Is Seidl's plan optimal for three particles with a Lorentzian repulsion?

On a continuous line, the unit cells from x = 0 to 12 have constant densities ρ = A 0.05, B 0.05, C 0.05, D 0.1, E 0.1, F 0.15, G 0.2, H 0.25, J 0.35, K 0.45, L 0.55, M 0.7. Pairs at distance d repel with w = 9/(d² + 9). V is the least mean repulsion of any plan, a joint distribution of the 3 positions with density ρ.

Bounds on V are rounded outwards (lower ones down, upper ones up), and percentages come from the printed numbers. Numbers after “at least” are rounded down, and those after “within” up, as is the constant κ.

With ∫xρ = 26.1 and ∫x²ρ = 250.100, the mean d² of a pair is at most (250.100 − 681.21/3) = 23.03, which would need a fixed centre of mass. As w is falling and convex in d², V ≥ 0.842.

The running totals of ρ are 0.05, 0.1, 0.15, 0.25, 0.35, 0.5, 0.7, 0.95, 1.3, 1.75, 2.3, 3. Seidl's plan puts particles where they reach t, t + 1 and t + 2, for t uniform in (0, 1), moving linearly through
t | positions | repulsion, at the unrounded positions
0 | 0, 8.14, 10.45 | 0.823
0.05 | 1, 8.29, 10.55 | 0.873
0.1 | 2, 8.43, 10.64 | 0.935
0.15 | 3, 8.57, 10.73 | 1.015
0.25 | 4, 8.86, 10.91 | 1.116
0.3 | 4.5, 9, 11 | 1.176
0.35 | 5, 9.11, 11.07 | 1.244
0.5 | 6, 9.44, 11.29 | 1.401
0.7 | 7, 9.89, 11.57 | 1.581
0.75 | 7.2, 10, 11.64 | 1.617
0.95 | 8, 10.36, 11.93 | 1.771
1 | 8.14, 10.45, 12 | 1.795
Integrating over t gives V ≤ 1.363490. The plan would be optimal if w were convex in d, but w is concave below d ≈ 1.73. The tangent at d = 3 stays under w down to 0, and using it on that stretch makes w convex and gives V ≥ 1.329347. The two differ because neighbours come within 1.55.

A plan on cell centres becomes a continuous one, with the same distances, when all particles slide together across their cells. This one gives V ≤ 1.396:
probability | cells | d | repulsion, rounded
0.05 | AJL | 8, 10, 2 | 0.123 + 0.083 + 0.692 = 0.898
0.05 | BJL | 7, 9, 2 | 0.155 + 0.100 + 0.692 = 0.947
0.05 | CJL | 6, 8, 2 | 0.200 + 0.123 + 0.692 = 1.015
0.1 | DJL | 5, 7, 2 | 0.265 + 0.155 + 0.692 = 1.112
0.05 | EJL | 4, 6, 2 | 0.360 + 0.200 + 0.692 = 1.252
0.05 | EKM | 5, 7, 2 | 0.265 + 0.155 + 0.692 = 1.112
0.15 | FKM | 4, 6, 2 | 0.360 + 0.200 + 0.692 = 1.252
0.2 | GKM | 3, 5, 2 | 0.500 + 0.265 + 0.692 = 1.457
0.05 | HKM | 2, 4, 2 | 0.692 + 0.360 + 0.692 = 1.744
0.2 | HLM | 3, 4, 1 | 0.500 + 0.360 + 0.900 = 1.760
0.05 | JLM | 2, 3, 1 | 0.692 + 0.500 + 0.900 = 2.092

For a lower bound, take any plan and round each coordinate up or down at random, independently and without bias, to a mesh of spacing h. That adds a variance of h²/6 on average, so if w″ ≤ κ the repulsion rises by at most κh²/6 for each pair, or κh²/2 in all. Here w″ peaks at d² = 9, and κ = 0.0556 suffices. Whatever the plan, each cell's weight goes equally to its ends, giving node occupations m. So for any potential u on the nodes, the rounded plan costs at least the mesh bound, Σmu + min(repulsion − Σu), minimized over all their configurations. For h = 1, with an optimal u rounded:
x = 0, 1, 2, 3, 4, 5, 6, 7, 8, 9, 10, 11, 12: m = 0.025, 0.05, 0.05, 0.075, 0.1, 0.125, 0.175, 0.225, 0.3, 0.4, 0.5, 0.625, 0.35; u = 0, 0.045, 0.107, 0.176, 0.272, 0.412, 0.617, 0.852, 1.14, 1.287, 1.355, 1.16, 0.857
Rounded down, Σmu is 2.9584 and the minimum is −1.6075, with particles at 0, 8 and 11.

Finer meshes, with upper bounds from sliding plans across cells of side h (the best of which stands for V in gap/V), give
h | nodes | mesh bound | κh²/2, rounded up | V ≥ | V ≤ | gap/V | time
1 | 13 | 1.350 | 0.028 | 1.322 | 1.396 | 5.4% | 0.01 s
1/2 | 25 | 1.3616 | 0.0070 | 1.3546 | 1.3697 | 1.1% | 0.02 s
1/4 | 49 | 1.3620 | 0.0018 | 1.3602 | 1.3649 | 0.34% | 0.04 s
1/8 | 97 | 1.36277 | 0.00044 | 1.36233 | 1.36319 | 0.063% | 0.1 s
1/16 | 193 | 1.362786 | 0.000109 | 1.362677 | 1.362916 | 0.018% | 0.8 s
1/32 | 385 | 1.362804 | 0.000028 | 1.362776 | 1.362836 | 0.0044% | 8 s

In the finest mesh plan, particles can coincide, and the centre of mass has variance 1.1, against 1.2 in Seidl's. A particle's mean distance to its nearest neighbour, by its cell, is (uncertified)
cell | A | B | C | D | E | F | G | H | J | K | L | M
Seidl's plan | 7.71 | 6.86 | 6.00 | 5.21 | 4.49 | 3.78 | 3.17 | 2.63 | 2.18 | 1.82 | 1.90 | 1.74
mesh plan | 7.71 | 6.86 | 6.00 | 5.21 | 4.49 | 3.78 | 3.29 | 2.55 | 2.24 | 1.88 | 1.69 | 1.83

The best of these bounds are 1.362776 ≤ V ≤ 1.362836, so Seidl's plan is too high by at least 0.047%. Changing the range in w = s/(d² + s), and taking the better of the mesh h = 1/16 and the bounds from Seidl's plan:
s | V ≥ | V ≤ | Seidl's plan | which is
1 | 0.3425 | 0.3426 | 0.3426 | optimal, as the tangent at d = 1 leaves w unchanged at all its distances
4 | 0.90614 | 0.90637 | 0.90637 | within 0.026%, but not proved optimal
25 | 1.9441 | 1.9444 | 1.9560 | too high by at least 0.59%
81 | 2.4733 | 2.4735 | 2.4991 | too high by at least 1.0%